Stability against breakup of charges (+2, +1, −1, −2) of masses (3, 2, 2, 1) in a plane

Four point charges move in a continuous plane, with H = Σ pᵢ²/2mᵢ + Σᵢ<ⱼ qᵢqⱼ/rᵢⱼ and ħ = 1. Particles 1 to 4 have charges +2, +1, −1, −2 and masses 3, 2, 2, 1. E is the bottom of the spectrum, at zero total momentum. Labels such as 13 name groups of particles. Is there a bound state, and by how much?

All bounds are rounded outwards (lower ones down, upper ones up), with T and the required −V rounded up. Percentages come from the printed numbers and, except the first trial function's, are rounded down.

By the HVZ theorem the continuum starts at the lowest breakup into two fragments. A trial energy proves binding only against lower bounds on those. A fragment with no attraction counts as 0, and a pair with attraction −g/r and ν = 1/mᵢ + 1/mⱼ has −2g²/ν. Triples are bounded below by a verified local energy (Barta) or by their pairs. Upper bounds come from Gaussians or from their own breakups. Rounded outwards:
13: g = 2, ν = 5/6, energy −9.6
14: g = 4, ν = 4/3, energy −24
23: g = 1, ν = 1, energy −2
24: g = 2, ν = 1.5, energy [−5.3334, −5.3333]
123: [−9.6145, −9.6000], not shown to be below its pair 13
124: [−24.1232, −24.0021], at least 0.0087% below its pair 14
134: [−24.2682, −24.1445], at least 0.60% below its pair 14
234: [−5.3408, −5.3333], not shown to be below its pair 24

The breakups are:
fragments | their charges | energy
14 + 23 | 0, 0 | −26
134 + 2 | −1, +1 | [−24.2682, −24.1445]
124 + 3 | +1, −1 | [−24.1232, −24.0021]
13 + 24 | +1, −1 | [−14.9334, −14.9333]
123 + 4 | +2, −2 | [−9.6145, −9.6000]
234 + 1 | −2, +2 | [−5.3408, −5.3333]
12 + 34 | +3, −3 | 0
The lowest is 14 + 23.

A first trial function is exp(−Σ aᵢⱼrᵢⱼ²), with a₁₃ = 0.061, a₁₄ = 14, a₂₃ = 1.6, a₂₄ = 0.019 and the rest zero. Its kinetic energy is Σaν ≈ (0.061 × 5/6 + 14 × 4/3 + 1.6 × 1 + 0.019 × 1.5) ≈ 20.35. Each ⟨1/r⟩ is √(2π/Ω), where Ω is the pair's resistance in a network of conductances aᵢⱼ: Ω₁₂ = 12.86, Ω₁₃ = 12.54, Ω₁₄ = 0.07136, Ω₂₃ = 0.6194, Ω₂₄ = 12.90, Ω₃₄ = 12.58. The potential energy is 2 × 0.6990 − 2 × 0.7078 − 4 × 9.383 − 3.185 − 2 × 0.6979 + 2 × 0.7067 ≈ −40.72. The total, about −20.37, is 22% short of −26.0000.

Sums of such Gaussians, with every aᵢⱼ locally optimized as a random search adds terms, under a growing cap on their widths, give in ball arithmetic the upper bounds U. Margins are relative, and rounded down.
Gaussians | U | margin below −26.0000 | seconds
1 | −20.41 | −21.5% | 0.05
3 | −25.24 | −2.93% | 0.2
8 | −25.89 | −0.424% | 0.5
20 | −26.2871 | 1.10% | 1.1
60 | −26.4679 | 1.79% | 2.3
200 | −26.4897 | 1.88% | 9.7

U first passes −26.0000 with 20 Gaussians. The system is bound, by at least 0.489. A separate splitting of H into triples gives E ≥ −28.283, so the binding energy is at most 2.29.

In the last trial state (⟨1/r⟩ is rounded so as to raise the energy, and ⟨r⟩ is uncertified):
pairs | qᵢqⱼ | ⟨1/r⟩ | ⟨r⟩ | ⟨r⟩ of the pair alone
12 | +2 | 2.6337 | 0.626 | –
13 | −2 | 4.3607 | 0.544 | 0.208
14 | −4 | 11.395 | 0.180 | 0.167
23 | −1 | 3.9548 | 0.483 | 0.500
24 | −2 | 3.0824 | 0.626 | 0.375
34 | +2 | 3.0875 | 0.583 | –
Its potential energy is thus V ≤ −52.978, and its kinetic energy is found to be T ≤ 19.003/m₁ + 2.5703/m₂ + 4.0086/m₃ + 16.867/m₄. For other masses the same state, best dilated, gives E ≤ −V²/(4T). That proves binding if it's below each breakup whose fragments don't have opposite charges, since a 1/r tail binds any that do. For example:
change | T | E ≤ | those breakups ≥ | verdict
m₁ × 0.8 | 28.075 | −24.992 | −24.589 (14 + 23) | bound
m₁ × 1.25 | 25.224 | −27.817 | −27.264 (14 + 23) | bound
m₂ × 0.8 | 26.813 | −26.168 | −25.778 (14 + 23) | bound
m₂ × 1.25 | 26.234 | −26.746 | −26.223 (14 + 23) | bound
m₃ × 0.8 | 26.992 | −25.995 | −25.778 (14 + 23) | bound
m₃ × 1.25 | 26.090 | −26.894 | −26.223 (14 + 23) | bound
m₄ × 0.8 | 30.708 | −22.849 | −22.211 (14 + 23) | bound
m₄ × 1.25 | 23.118 | −30.351 | −30.236 (14 + 23) | bound
At the original masses it's enough that −V ≥ 52.489 > √(4 × 26.491 × 26.0000). The repulsions add up to at most 11.45 and can only raise thresholds, so they could all be 4.2% stronger.